Exactly solvable pieces for the spin-1/2 Heisenberg model on a modulated simple cubic lattice, J = (1, 1, 1/3, 1/2)

Spins 1/2 sit on an infinite simple cubic lattice with a periodic pattern of couplings. Its 3D cell has four sites (A1 to A4), and A2(0,0,−1) is A2 shifted by (0,0,−1) cells. Each cell's twelve bonds form four classes of equivalent bonds:
class 1, J₁ = 1: A1–A2, A1–A2(0,0,−1), A3–A4, A3–A4(0,0,1) (making chains)
class 2, J₂ = 1: A1–A2(1,0,0), A1–A2(1,0,−1), A3–A4(−1,0,0), A3–A4(−1,0,1) (making chains)
class 3, J₃ = 1/3: A1–A4, A2–A3 (making dimers)
class 4, J₄ = 1/2: A1–A3(0,−1,−1), A2–A4(−1,−1,0) (making dimers)
At these couplings classes 1 and 2 are also equivalent to each other, but only symmetries that keep each class are used.
H = Σ J Sᵢ·Sⱼ counts each bond once, with ħ = 1. Bound the ground-state energy per site, e.

Decimal bounds are rounded outwards (lower ones down, upper ones up). Gaps and percentages come from the printed numbers.

Let cₖ be the mean of ⟨S·S⟩ over class k. The classes have 1, 1, 1/2 and 1/2 bonds per site, so e = c₁ + c₂ + (1/6)c₃ + (1/4)c₄. An operator inequality on a small piece, averaged over its symmetry copies, constrains c₁, c₂, c₃ and c₄ in any state. Minimizing e under such constraints gives a lower bound. A piece's sites are numbered as listed, and a sum of spins shares its letter with its quantum number.

Single bonds allow −3/4 ≤ c₁, c₂, c₃, c₄ ≤ 1/4, so e ≥ −29/16, with the optimum c = (−3/4, −3/4, −3/4, −3/4).

Stars.
(a) On the four-arm star {A1, A2, A2(1,0,0), A2(0,0,−1), A2(1,0,−1)}, K = S₂+S₃+S₄+S₅ and T = S₁+K give S₁·K = (1/2)T(T+1) − (1/2)K(K+1) − 3/8, with minimum −3/2 at (K, T) = (2, 3/2) (next −1 at (1, 1/2), then 0 at (0, 1/2)). Its bonds 1–2, 1–4 (class 1) and 1–3, 1–5 (class 2) give 2c₁ + 2c₂ ≥ −3/2, which the last optimum's −3 violates.
(b) On the five-arm star {A1, A2, A4, A2(1,0,0), A2(0,0,−1), A2(1,0,−1)}, K = S₂+…+S₆ and T = S₁+K give S₁·K = (1/2)T(T+1) − (1/2)K(K+1) − 3/8, with minimum −7/4 at (K, T) = (5/2, 2) (next −5/4 at (3/2, 1), then −3/4 at (1/2, 0)). Its bonds 1–2, 1–5 (class 1), 1–4, 1–6 (class 2) and 1–3 (class 3) give 2c₁ + 2c₂ + c₃ ≥ −7/4, which the last optimum's −15/4 violates.
(c) The five-arm star {A1, A2, A2(1,0,0), A2(0,0,−1), A2(1,0,−1), A3(0,−1,−1)} has the levels of (b). Its bonds 1–2, 1–4 (class 1), 1–3, 1–5 (class 2) and 1–6 (class 4) give 2c₁ + 2c₂ + c₄ ≥ −7/4, which the last optimum's −15/4 violates.
By (a), (b) and (c), e = (1/12)(2c₁ + 2c₂) + (1/6)(2c₁ + 2c₂ + c₃) + (1/4)(2c₁ + 2c₂ + c₄) ≥ −1/8 − 7/24 − 7/16 = −41/48, now at c = (−1/4, −1/2, −1/4, −1/4).

Complete multipartite pieces.
(d) On the square {A1, A3, A2, A4} (opposite corners first), K = S₁+S₂, L = S₃+S₄ and T = K+L give K·L = (1/2)T(T+1) − (1/2)L(L+1) − (1/2)K(K+1), with minimum −2 at (K, L, T) = (1, 1, 0) (next −1 at (1, 1, 1)). Its bonds 1–3, 2–4 (class 1) and 1–4, 2–3 (class 3) give 2c₁ + 2c₃ ≥ −2, which the last optimum's −1 satisfies.
They gain nothing, as c = (−1/4, −1/2, −1/4, −1/4) still satisfies all 4 inequalities kept for these pieces. The others aren't listed here.

Trial states give upper bounds.
Put A2 and A4 down and A1 and A3 up, reversing with each step along the second axis. Then 4 of 4, 4 of 4, 2 of 2 and 2 of 2 bonds are antiparallel, so c = (−1/4, −1/4, −1/4, −1/4) and e ≤ −29/48 < −0.6041.
On each antiparallel bond of class 1 or 2, with i up and j down, now apply exp(−2iθ SˣᵢSʸⱼ), and write s = sin θ, u = cos θ. These gates commute, and a partner of spin S shortens a site's mean spin by u^(2S). Summing 2S over a site's partners gives m = 4. With g = uᵐ⁻¹, a gated bond's ⟨S·S⟩ is multiplied by gᵢgⱼ + s(gᵢ + gⱼ), and any other's by u^(2S) for each partner that its ends don't share:
  c₁ = −(1/4)u⁶ − (1/2)su³
  c₂ = −(1/4)u⁶ − (1/2)su³
  c₃ = −(1/4)u⁸
  c₄ = −(1/4)u⁸
At s = 0.23, c ≈ (−0.31838, −0.31838, −0.20115, −0.20115) and e ≤ −0.7205.

Each row keeps the pieces above it, except in the last column. Gaps run from the exact fractions above to the −0.7205 of the gated state, relative to its magnitude.
pieces added | inequalities kept for these pieces (the strongest for each left side) | e ≥ | gap | e ≥ from these and single bonds
single bonds | 8 | −1.8125 | 152% | −1.8125
stars | 28 | −0.8542 | 19% | −0.8542
complete multipartite pieces | 4 | −0.8542 | 19% | −1.2084
The last column also rests on:
  2c₁ + 2c₂ ≥ −2, from equal weights on the square {A1, A1(1,0,0), A2(1,0,0), A2(1,0,−1)} (opposite corners first)
  2c₂ + 2c₃ ≥ −2, from equal weights on the square {A1, A3(1,0,0), A4, A2(1,0,0)} (opposite corners first)
  c₁ + c₂ + 2c₄ ≥ −2, from equal weights on the square {A1, A4(0,−1,0), A2(1,0,0), A3(0,−1,−1)} (opposite corners first)
  for complete multipartite pieces, e = (1/24)(2c₁ + 2c₃) + (19/48)(2c₁ + 2c₂) + (1/24)(2c₂ + 2c₃) + (1/8)(c₁ + c₂ + 2c₄) ≥ −1/12 − 19/24 − 1/12 − 1/4 = −29/24
Of the inequalities kept in all rows together, 25 aren't printed above, as no bound in the table needs them.

So −0.8542 ≤ e ≤ −0.7205. The gated state leaves slack 0.2265 in (a), 0.2753 in (b) and 0.2753 in (c). Multiplied by 1/12, 1/6 and 1/4, that is 14%, 34% and 51% of the gap of 0.1337 (99% in all, owing to rounding).

Varying J₂ alone also uses:
  2c₁ ≥ −1, from equal weights on the two-arm star {A1, A2, A2(0,0,−1)}
  2c₁ + c₃ ≥ −5/4, from equal weights on the three-arm star {A1, A2, A4, A2(0,0,−1)}
  2c₁ + c₄ ≥ −5/4, from equal weights on the three-arm star {A1, A2, A2(0,0,−1), A3(0,−1,−1)}
  2c₂ + c₄ ≥ −5/4, from equal weights on the three-arm star {A1, A2(1,0,0), A2(1,0,−1), A3(0,−1,−1)}
  c₁ + 2c₂ ≥ −5/4, from equal weights on the three-arm star {A1, A2, A2(1,0,0), A2(1,0,−1)}
The bound is then a broken line:
J₂ | optimal c | e ≥
0 to 1 | (−1/2, −1/4, −1/4, −1/4) | −29/48 − (1/4)J₂
1 to 2 | (−1/4, −1/2, −1/4, −1/4) | −17/48 − (1/2)J₂